Proving the ground-state spin of the complete graph on 7 sites as a site energy varies

The seven sites have one orbital each, and the 21 bonds are 1–2–…–7, 1–3, 1–4, 1–5, 1–6, 1–7, 2–4, 2–5, 2–6, 2–7, 3–5, 3–6, 3–7, 4–6, 4–7 and 5–7. The Hamiltonian is H = −t Σ hᵢⱼ + U Σ nᵢ↑nᵢ↓ + V Σ (nᵢ − 1)(nⱼ − 1), where hᵢⱼ = Σσ (c†ᵢσ cⱼσ + h.c.) hops along a bond. Here t = 1, U = 6 and V = 2 on the bonds, so energies are in units of t.

Let H(λ) be this Hamiltonian with the energy of site 2 raised by λ. E(S) is the finite model's lowest energy with seven electrons and total spin S. Which spin is lowest at each point of 0 ≤ λ ≤ 2?

Lower bounds are rounded down, intervals where the spin is proved are rounded inwards, and those that contain a crossing outwards. Percentages come from the printed intervals.

Values on a grid prove nothing in between, but each E is a minimum of functions linear in λ, and so is concave. It therefore lies above the chord through any two lower bounds, between their points, and below the straight line ⟨H(λ)⟩ of any one trial state, whose slope is that state's occupation of the shifted sites. The lower bounds below come from verified Cholesky factorizations (the numbers of multiplets are 784 for S = 1/2 and 48 for S = 5/2; 0.7 s in all), and the lines from the lowest state at each point, rounded upwards.

λ | E(1/2) ≥ | line above E(1/2) | E(5/2) ≥ | line above E(5/2) | other spins ≥
0 | −4.4245 | −4.4244 + 1.0072λ | −3.9488 | −3.9487 + 1.0172λ | −4.2621
0.978 | −3.5188 | −4.37 + 0.8705λ | −3.5186 | −3.9048 + 0.3951λ | −3.5018
1 | −3.4997 | −4.3669 + 0.8674λ | −3.5099 | −3.9029 + 0.3932λ | −3.4868
2 | −2.7216 | −4.0654 + 0.672λ | −3.1575 | −3.7862 + 0.3145λ | −2.9158

The lines above E(5/2) from λ = 1 and 2 meet at λ ≈ 1.48285, at a height of −3.3198. The nearest rival chord, under the other spins, is at −3.2111 there and clears both ends too, so S = 5/2 on that whole interval. Between λ = 2 and 1, the chord under E(1/2) minus the line −3.7862 + 0.3145λ above E(5/2) goes from 0.4356 to −0.0280, which gives S = 5/2 from 2 down to 1.061. The points were chosen one at a time, each near the middle of a long stretch that was still open. Using every interval's chords and the lines from its two ends, they decide this much:

point added | proved | share of the range left open
0 and 2 | S = 1/2 on (0, 0.48); S = 5/2 on (1.33, 2) | 43%
1 | S = 1/2 on (0, 0.9757); S = 5/2 on (0.9812, 2) | 0.28%
0.978 | S = 1/2 on (0, 0.9781); S = 5/2 on (0.9789, 2) | 0.040%

The doublet and the sextet cross somewhere in 0.9781 ≤ λ ≤ 0.9789. At λ = 0.978 their lines' slopes are 0.8705 and 0.3951, so raising λ favours the sextet.